Excited levels of a Cornell potential with a Gaussian contact term for bottom–charm mesons, bounded by tangent power laws

In the continuum in three dimensions, H = −0.4∇² + V(r), in GeV and GeV⁻¹, for a reduced mass of 1.25, with V(r) = −0.5/r + 0.18r − 0.6e^(−r²). A level (n,ℓ) has n radial nodes and angular momentum ℓ. Bound (0,5), (1,4), (2,2), (3,1), (0,6), (4,0), (6,0), (2,8) and (0,12), with errors relative to each level's kinetic energy.

Bounds are rounded outwards (lower ones down, upper ones up). Errors and gaps come from the printed numbers.

Here V′ = 0.5/r² + 0.18 + 1.2r e^(−r²) is positive, and V″ = (1.2 − 2.4r²)e^(−r²) − 1/r³. If V is a convex function of h(r), each tangent c + a h lies below V and bounds every level from below, by min–max. Concavity gives upper bounds. Any contact radius t is valid. The tables round the best t, and give the tangent's a and c, the level in the potential a h, and the bound that results. Errors are measured from the middle of the node count's intervals, in the last table.

For h = −1/r, rV″ + 2V′ = 0.36 − 1.2r(2r² − 3)e^(−r²) is positive, so V is convex in h. Then a = 0.5 + 0.18t² + 1.2t³e^(−t²) and c = 0.36t + 0.6(2t² − 1)e^(−t²). The Coulomb levels give E ≥ c − 0.625a²/N², with N = n + ℓ + 1. This is best where t³V′ = 0.5t + 0.18t³ + 1.2t⁴e^(−t²) equals 0.8N².
level | N | t | a | c | level of a h | lower | error
(0,5) | 6 | 5.3 | 5.5562 | 1.9080 | −0.5360 | 1.372 | 11%
(1,4) | 6 | 5.3 | 5.5562 | 1.9080 | −0.5360 | 1.372 | 30%
(2,2) | 5 | 4.6 | 4.3088 | 1.6560 | −0.4641 | 1.191 | 51%
(3,1) | 5 | 4.6 | 4.3088 | 1.6560 | −0.4641 | 1.191 | 64%
(0,6) | 7 | 5.9 | 6.766 | 2.1240 | −0.5839 | 1.540 | 9.5%
(4,0) | 5 | 4.6 | 4.3088 | 1.6560 | −0.4641 | 1.191 | 75%
(6,0) | 7 | 5.9 | 6.766 | 2.1240 | −0.5839 | 1.540 | 82%
(2,8) | 11 | 8 | 12.02 | 2.8800 | −0.7463 | 2.133 | 29%
(0,12) | 13 | 9 | 15.08 | 3.2400 | −0.8410 | 2.398 | 5.5%

For h = r², rV″ − V′ = −1.5/r² − 0.18 − 2.4r³e^(−r²) is negative, so V is concave in h. Then a = 0.25/t³ + 0.09/t + 0.6e^(−t²) and c = 0.03(3t² − 25)/t − 0.6(1 + t²)e^(−t²). The oscillator gives E ≤ c + M√(0.4a), with M = 4n + 2ℓ + 3. This is best where t³V′ = 0.5t + 0.18t³ + 1.2t⁴e^(−t²) equals 0.2M².
level | M | t | a | c | level of a h | upper | error
(0,5) | 13 | 5.6 | 0.017495 | 0.3701 | 1.0875 | 1.458 | 5.0%
(1,4) | 15 | 6.2 | 0.015565 | 0.4370 | 1.1836 | 1.621 | 13%
(2,2) | 15 | 6.2 | 0.015565 | 0.4370 | 1.1836 | 1.621 | 22%
(3,1) | 17 | 6.7 | 0.014264 | 0.4911 | 1.2841 | 1.776 | 28%
(0,6) | 15 | 6.2 | 0.015565 | 0.4370 | 1.1836 | 1.621 | 4.2%
(4,0) | 19 | 7.2 | 0.013170 | 0.5438 | 1.3790 | 1.923 | 33%
(6,0) | 27 | 9.2 | 0.010104 | 0.7465 | 1.7165 | 2.463 | 29%
(2,8) | 27 | 9.2 | 0.010104 | 0.7465 | 1.7165 | 2.463 | 11%
(0,12) | 27 | 9.2 | 0.010104 | 0.7465 | 1.7165 | 2.463 | 2.1%

For h = r, V″ = (1.2 − 2.4r²)e^(−r²) − 1/r³ is negative, so V is concave in h. Then a = 0.5/t² + 0.18 + 1.2t e^(−t²) and c = −1/t − 0.6(1 + 2t²)e^(−t²). By scaling, E ≤ c + 0.4ε(2.5a)^(2/3), where ε is a node-count bound for −∇² + r.
level | ε | t | a | c | level of a h | upper | error
(0,5) | 6.4931 | 5.5 | 0.196529 | −0.18182 | 1.61717 | 1.4354 | 0.85%
(1,4) | 6.9993 | 5.9 | 0.19436 | −0.1695 | 1.7304 | 1.561 | 2.3%
(2,2) | 6.8689 | 5.8 | 0.19486 | −0.1724 | 1.7011 | 1.529 | 6.4%
(3,1) | 7.4057 | 6.3 | 0.19260 | −0.1587 | 1.8198 | 1.662 | 10%
(0,6) | 7.156 | 6.1 | 0.193437 | −0.16393 | 1.76353 | 1.5996 | 0.59%
(4,0) | 7.9442 | 6.8 | 0.19081 | −0.1471 | 1.9400 | 1.793 | 14%
(6,0) | 10.041 | 8.6 | 0.18676 | −0.1163 | 2.4172 | 2.301 | 9.6%
(2,8) | 10.383 | 8.9 | 0.186312 | −0.11236 | 2.49557 | 2.3833 | 0.98%
(0,12) | 10.645 | 9.2 | 0.1859074 | −0.10870 | 2.55484 | 2.4462 | 0.16%

A validated node count gives the true levels. They are shown with the gap between the best bounds above, the uncertified kinetic energy and mean radius, and the local power 1 + rV″/V′ there:
level | E between | envelope gap | ⟨T⟩ | ⟨r⟩ | power
(0,5) | 1.43082 and 1.43083 | 12% | 0.541 | 5.48 | 0.83
(1,4) | 1.5474 and 1.5475 | 32% | 0.582 | 5.91 | 0.85
(2,2) | 1.4911 and 1.4912 | 57% | 0.590 | 5.72 | 0.84
(3,1) | 1.59654 and 1.59655 | 74% | 0.638 | 6.16 | 0.86
(0,6) | 1.59611 and 1.59612 | 10% | 0.589 | 6.07 | 0.86
(4,0) | 1.6993 and 1.6994 | 89% | 0.678 | 6.60 | 0.88
(6,0) | 2.2208 and 2.2209 | 91% | 0.832 | 8.48 | 0.93
(2,8) | 2.37514 and 2.37515 | 30% | 0.834 | 8.92 | 0.93
(0,12) | 2.44479 and 2.44480 | 5.7% | 0.852 | 9.16 | 0.94

Of the eight steps between these levels in order of energy, the envelopes prove (2,8) < (0,12). Convexity in −1/r itself (Baumgartner–Grosse–Martin) puts (1,4) above (0,5), (3,1) above (2,2) and (4,0) above (3,1), in fact by 0.12, 0.11 and 0.10. Concavity in r² puts (2,2) below (1,4) and (1,4) below (0,6), in fact by 0.056 and 0.049.

Where the rounded working above lands on a short decimal, the bound is taken one unit further out, to allow for the digits not shown.